Particular solutions in a convex pentagon

The vertices are A(0, 0), B(5, 2), C(5, 4), D(4, 5) and E(1, 4), anticlockwise. Enclose the lowest eigenvalues of the continuum −∇² with hard walls.

Bounds are rounded outwards (lower ones down, upper ones up), and the relative error ε is rounded up.

In polar coordinates about a corner, with θ = 0 on the next side and continuous across the polygon, write [ν] = J_ν(1.19r) sin νθ. If ν is a multiple of 180°/angle, this vanishes on both adjacent sides. The sum u of the terms below solves −∇²u = 1.19²u exactly, and is fitted to be small on the walls. Every fit starts from an accurate finite-element estimate of the level.

corner | angle | terms | r, θ at (3, 3) | value there
A | 54.16° | −2.97[3.323] | 4.243, 23.2° | −1.152
B | 111.80° | 0.2[1.610] − 2.99[3.220] + 2.61[4.830] | 2.236, 63.4° | 0.282
C | 135° | 1.59[4/3] + 0.71[8/3] + 6.76[4] − 2.13[16/3] | 2.236, 71.6° | 0.169
D | 116.57° | 1.5[1.544] − 0.42[3.088] + 4.93[4.633] | 2.236, 45.0° | 0.566
E | 122.47° | 3.53[1.470] + 2.71[2.939] + 2.98[4.409] + 3.74[5.879] | 2.236, 77.5° | 1.129

side | u at its midpoint, corner by corner | proved bound on its size along the side
AB | 0.262 − 1.649 + 1.394 = 0.007 | 0.029
BC | 0.070 + 0.657 − 0.709 = 0.018 | 0.038
CD | 0.578 − 0.331 − 0.223 = 0.024 | 0.025
DE | −0.423 − 0.976 + 1.421 = 0.022 | 0.025
EA | 1.757 − 3.132 + 1.404 = 0.029 | 0.036

On the disc of radius 1.55 about (3, 3), the angular mean of u is 0.994 J₀(1.19r), whose square integrates to 0.994²π×1.55²(J₀² + J₁²), with J₀ = 0.314 and J₁ = 0.582 at the rim. So ‖u‖ ≥ 1.80. Then ε = (wall maximum)√area/‖u‖ ≤ 0.038√15/1.80 ≤ 0.082, and Moler–Payne puts a level between 1.19²/(1 ± ε), in [1.30, 1.55]. It is λ₁, since finite elements prove λ₂ ≥ 2.83. Longer sums, with the wavenumber refitted, give:

terms | relative error ε | lower | upper | time
16 | 0.039 | 1.37 | 1.49 | 0.1 s
24 | 0.0018 | 1.4293 | 1.4346 | 0.2 s
32 | 0.00014 | 1.43177 | 1.43218 | 0.2 s
40 | 3.1×10⁻⁵ | 1.431928 | 1.432018 | 0.2 s
48 | 2.8×10⁻⁶ | 1.4319692 | 1.4319774 | 0.4 s

With one corner left out and all 32 terms placed at the others, ε is 0.016 without E (ν = 1.470), 0.013 without C (ν = 4/3), 0.0072 without B (ν = 1.610), 0.0065 without D (ν = 1.544) and 0.00046 without A (ν = 3.323).

Higher levels are enclosed in the same way, and numbered by finite-element bounds on their neighbours.

level | the one before ≤ | the next ≥ | ε, 48 terms | enclosure
2 | 1.44 | 4.21 | 4.6×10⁻⁶ | 2.852384 to 2.852411
3 | 2.86 | 4.80 | 2.3×10⁻⁶ | 4.256910 to 4.256931
4 | 4.26 | 6.15 | 3.5×10⁻⁶ | 4.860600 to 4.860635